The 5pσ level of NeF¹⁸⁺ at R = 1.2 bohr

An electron in ℝ³ has H = −½Δ − 10/r_A − 9/r_B in atomic units, with A and B fixed 1.2 apart. In ξ = (r_A+r_B)/1.2 and η = (r_B−r_A)/1.2, 5pσ has axial angular momentum m = 0, 3 nodes in ξ and one node in η. We enclose the 5pσ eigenvalue E.

Bounds are rounded outwards (lower ones down, upper ones up). Gaps and percentages come from the printed numbers, unless stated otherwise.

At R = 0 the level is the 5p state of charge 19, at −361/50. 4sσ and 5pσ never cross, so at large R they end at −25/8 (n = 4 on A) and −81/32 (n = 4 on B), 5pσ with parabolic numbers n₁ = 3, n₂ = 0.

With E = −(25/18)p², 2r_Ar_B(H−E) splits into
X = −∂(ξ²−1)∂ + p²(ξ²−1) − 22.8ξ on ξ > 1 and Y = −∂(1−η²)∂ + p²(1−η²) − 1.2η on |η| < 1.
Let α be X's fourth eigenvalue, and β Y's second. Both grow with p, and they cancel at the p of 5pσ. So any p and λ with α ≥ λ ≥ −β prove E ≥ −(25/18)p², and the reverse inequalities prove the reverse.

For a lower bound take p = 2.1 and λ = −4, and put ν = 22.8/2p = 38/7 and x = 4.2(ξ−1). Expand in Laguerre functions, f = e^(−x/2) Σ cₖLₖ(x). X is the diagonal 8.4(k+1/2) − ν(ν−1) − 22.8, plus D†D with D = x d/dx + x/2 − 31/7. D†D is a sum of squares that link neighbouring k. Dropping the squares that reach k ≥ 5 can only lower X + 4. It leaves a diagonal tail ≥ 3.35 and this form, exact in the proof and rounded here:
−38.64c₀² − 30.24c₁² − 21.84c₂² − 13.44c₃² − 5.041c₄² + (4.429c₀ + c₁)² + (3.429c₁ + 2c₂)² + (2.429c₂ + 3c₃)² + (1.429c₃ + 4c₄)².
Gaussian elimination, here and below on the exact form, gives the pivots −19.0 (c₀), −16.5 (c₁), −9.09 (c₂), 3.44 (c₃), 1.47 (c₄). Each negative one counts an eigenvalue under λ, and with 3 negative pivots, α ≥ −4.

On series Σ (2l+1)uₗPₗ(η) of Legendre polynomials, Y − 4 has the form Σ [(2l+1)(l²+l−5.2)uₗ² + 1.2(l+1)(uₗ−uₗ₊₁)² + 4.41(l+1)(l+2)(uₗ−uₗ₊₂)²/(2l+3)]. Dropping the squares that reach l ≥ 5 leaves a tail ≥ 24.8 and this symmetric 5×5 band matrix:
l | diagonal | to l+1 | to l+2 | pivot
0 | −1.06 | −1.2 | −2.94 | −1.06
1 | −0.708 | −2.4 | −5.292 | 0.650
2 | 20.5 | −3.6 | −7.56 | 27.3
3 | 61.29 | −4.8 | – | 17.7
4 | 145.6 | – | – | 143
With one negative pivot, β ≥ 4 and E ≥ −(25/18)(2.1)² ≥ −6.13.

For an upper bound keep every square, but set the coefficients with k ≥ 5 or l ≥ 5 to zero, which can only raise α and β. At p = 2.08, λ = −4.2 and ν = 285/52, X + 4.2 gives
−39.00c₀² − 30.68c₁² − 22.36c₂² − 14.04c₃² − 5.718c₄² + (4.481c₀ + c₁)² + (3.481c₁ + 2c₂)² + (2.481c₂ + 3c₃)² + (1.481c₃ + 4c₄)² + (0.4808c₄)²,
with pivots −18.9 (c₀), −16.5 (c₁), −9.27 (c₂), 3.13 (c₃), −0.690 (c₄), so α < −4.2. Y − 4.2 gives Σ [(2l+1)(l²+l−5.4)uₗ² + 1.2(l+1)(uₗ−uₗ₊₁)² + 4.3264(l+1)(l+2)(uₗ−uₗ₊₂)²/(2l+3)]:
l | diagonal | to l+1 | to l+2 | pivot
0 | −1.316 | −1.2 | −2.884 | −1.32
1 | −1.408 | −2.4 | −5.192 | −0.314
2 | 19.30 | −3.6 | −7.417 | 25.8
3 | 69.41 | −4.8 | – | 153
4 | 161.4 | – | – | 159
With 2 negative pivots, β < 4.2 and E < −6.00.

Keeping N Laguerre and L Legendre terms, and tuning p, gives these bounds on E. The spreads are the distances between the two bounds on α, and on β, at the true p.
N | L | α spread | β spread | lower | upper | gap/(−E) | time
0 | 0 | – | – | −9.51 | none | – | 6 ms
5 | 3 | 0.03 | 1 | −6.26 | −6.04 | 3.6% | 9 ms
5 | 5 | 0.03 | 0.01 | −6.0718 | −6.0629 | 0.15% | 6 ms
6 | 7 | 0.0003 | 2×10⁻⁵ | −6.068301 | −6.068241 | 0.00099% | 8 ms
8 | 7 | 7×10⁻⁷ | 2×10⁻⁵ | −6.0682869 | −6.0682828 | 6.8×10⁻⁵% | 7 ms
8 | 9 | 7×10⁻⁷ | 8×10⁻⁹ | −6.06828304 | −6.06828290 | 2.3×10⁻⁶% | 7 ms
The first row, with no squares, solves 14p + 11.4/p − 129.96/p² = 22. With long cuts but one whole group of squares omitted, the bound is −8.51 without D†D (40% too low), −6.48 without p²(1−η²) (6.8% too low) and −6.40 without 1.2(1−η) (5.5% too low).

Uncertified, the eigenfunctions of X and Y for 5pσ have ⟨ξ⟩ = 2.395, ⟨ξ²⟩ = 7.725, ⟨η⟩ = −0.517 and ⟨η²⟩ = 0.579. So ⟨1/r_A⟩ = (5/3)(2.395 − 0.517)/(7.725 − 0.579) = 0.438, ⟨1/r_B⟩ = (5/3)(2.395 + 0.517)/(7.725 − 0.579) = 0.679. Their unrounded values give ⟨−½Δ⟩ = 4.43 and, by the virial theorem, dE/dR = 1.4.

Changing B's charge at R = 1.2, cuts that reach a gap of 0.01% before rounding give:
Z_B | p | N | L | E
0 | 1.2 | 6 | 7 | [−2.0002, −1.9999]
2.25 | 1.4 | 6 | 7 | [−2.7460, −2.7458]
4.5 | 1.6 | 6 | 7 | [−3.6123, −3.6122]
6.75 | 1.8 | 6 | 6 | [−4.6814, −4.6810]
9 | 2.1 | 6 | 6 | [−6.0684, −6.0682]